A ground-state bootstrap for the fully frustrated transverse-field Ising ladder

Each cell n ∈ ℤ has two spins ½, with Pauli matrices (Xₙ, Yₙ, Zₙ) and (X′ₙ, Y′ₙ, Z′ₙ), and

H = Σₙ [−XₙXₙ₊₁ + X′ₙX′ₙ₊₁ − XₙX′ₙ − 2 (Zₙ + Z′ₙ)].

Without a trial state, bound ⟨XₙX′ₙ⟩ and the energy per cell, e, in every translation-invariant ground state.

Bounds are rounded outwards (lower ones down, upper ones up). Widths and percentages come from the printed bounds.

A ground state is stationary and no local operator A can lower its energy, so ⟨[H, A]⟩ = 0 and ⟨A†[H, A]⟩ ≥ 0. For example,

[H, Xₙ] = 2i(−2Yₙ),
[H, Zₙ] = 2i(YₙX′ₙ + Xₙ₋₁Yₙ + YₙXₙ₊₁),
[H, X′ₙ] = 2i(−2Y′ₙ),
[H, Z′ₙ] = 2i(XₙY′ₙ − X′ₙ₋₁Y′ₙ − Y′ₙX′ₙ₊₁).

A semidefinite program over locally translation-invariant density matrices on five spins (ordered 1, 1′, 2, …) gives only ⟨XₙX′ₙ⟩ ≥ −1. Each line adds one equation, or the real part of one inequality, rescaled and with its strings translated to the origin. It was picked for its gain and brevity, from up to 12 violated ones tried at that step. Its value at the previous optimum and the program's new bound follow.
- A = 2X₁ + 2iY₁ − Z₁X′₁: ⟨18Z₁ + 2Z′₁ + 9X₁X′₁ + 4Y₁Y′₁ − 4X′₁X₂ + 10X₁X₂ − 4X₁X′₂ + 2Z₁X′₁X₂ + 2X₁Z₂X′₂⟩ ≥ 20 (was −9.00), and now ⟨XₙX′ₙ⟩ ≥ −0.406.
- A = X₁Y′₁: ⟨Z′₁ − 2X₁X′₁ + 2Y₁Y′₁ − X′₁X₂Z′₂ − X₁Z′₁X′₂⟩ = 0 (was 2.65), and now ⟨XₙX′ₙ⟩ ≥ −0.096.
- A = Y₁X′₁: ⟨Z₁ − 2X₁X′₁ + 2Y₁Y′₁ + Z₁X′₁X₂ + X₁Z₂X′₂⟩ = 0 (was 1.22), and now ⟨XₙX′ₙ⟩ ≥ −0.006.
- A = X′₁ + iY′₁: ⟨4Z′₁ + X₁X′₁ − 2X′₁X′₂⟩ ≥ 4 (was 2.23), and now ⟨XₙX′ₙ⟩ ≥ 0.079.

Starting afresh from ⟨XₙX′ₙ⟩ ≤ 1:
- A = Y₁ − 2iX′₁ + 2Y′₁: ⟨4Z₁ + 16Z′₁ + X₁X′₁ − 4Y₁Y′₁ − 4Z₁Z′₁ + 2X₁X₂ − 8X′₁X′₂ + 2Z₁X′₁X₂ + 2X₁Z₂X′₂⟩ ≥ 16 (was 1.00), and now ⟨XₙX′ₙ⟩ ≤ 0.613.
- A = Y₁X′₁: ⟨Z₁ − 2X₁X′₁ + 2Y₁Y′₁ + Z₁X′₁X₂ + X₁Z₂X′₂⟩ = 0 (was −1.54), and now ⟨XₙX′ₙ⟩ ≤ 0.514.
- A = 2X₁ + 2iY₁ + iZ₁Y′₁: ⟨8Z₁ − 2Y₁Y′₁ + 5X₁X₂ − X′₁X′₂ − X′₁X₂Z′₂ − X₁Z′₁X′₂⟩ ≥ 8 (was −1.55), and now ⟨XₙX′ₙ⟩ ≤ 0.416.
- A = X₁Y′₁: ⟨Z′₁ − 2X₁X′₁ + 2Y₁Y′₁ − X′₁X₂Z′₂ − X₁Z′₁X′₂⟩ = 0 (was −1.19), and now ⟨XₙX′ₙ⟩ ≤ 0.313.

Starting afresh from e ≤ 4.472:
- A = 2X′₁X₂ + 2iY′₁X₂ − Y′₁Y₂: ⟨13Z₁ + 13Z′₁ + 3X₁X′₁ − 12Z′₁Z₂ + X₁X₂ − 5X′₁X′₂ − 2X₁X′₁Z₂ + 2X′₁Z₂X′₂ + 2X′₁X′₂Z₃⟩ ≥ 12 (was −37.56), and now e ≤ 0.262.
- A = 2X₂ + iY₂ + Z′₁X₂: ⟨6Z₁ − 2Z′₁ + X₁X′₁ + 4Z′₁Z₂ + X₁X₂ − X′₁X′₂⟩ ≥ 4 (was −3.80), and now e ≤ 0.001.
- A = 2X′₁ + 2iY′₁ + X′₁Z₂: ⟨8Z₁ − 18Z′₁ − 5X₁X′₁ − 8Z′₁Z₂ − 2X₁X₂ + 8X′₁X′₂⟩ ≤ −16 (was 34.00), and now e ≤ −2.412.

The state may be averaged over complex conjugation and over the Pauli strings that commute with H, which settles many equations. With the remaining ones that fit the window (for single strings A within it), and the inequalities of all A on k adjacent spins, the bounds are as follows. Widths are those of e, relative to the estimate |e| ≈ 4.35796 from the trial state below.

spins | k | equations | ⟨XₙX′ₙ⟩ | e | width / |e| | time
4 | 1 | 2 | 0.074 to 0.304 | −4.562 to −4.002 | 13% | 0.06 s
5 | 2 | 16 | 0.160 to 0.247 | −4.4597 to −4.126 | 7.7% | 0.6 s
6 | 3 | 80 | 0.191 to 0.229 | −4.396 to −4.234 | 3.7% | 9 s

A matrix-product state of bond dimension 32 has ⟨XₙX′ₙ⟩ = 0.2061 and proves e ≤ −4.35796. On five spins:

conditions | ⟨XₙX′ₙ⟩
equations only | −1 to 1
equations, k = 1 | 0.103 to 0.290
equations, k = 2 | 0.160 to 0.247
e ≤ −4.35796 only | −0.030 to 0.374
equations, k = 2, e ≤ −4.35796 | 0.165 to 0.221

The interval from commutators, of width 0.087, is 4.6 times narrower than the one from the trial energy, of width 0.404. On five spins positivity alone gives e ≥ −4.4720, and commutators raise that to −4.4597, closing about 11% of its gap to −4.35796. Without a trial state, the best bounds are 0.191 ≤ ⟨XₙX′ₙ⟩ ≤ 0.229 and −4.396 ≤ e ≤ −4.234. They come from the first table's row for six spins. The programs' certificates are not printed.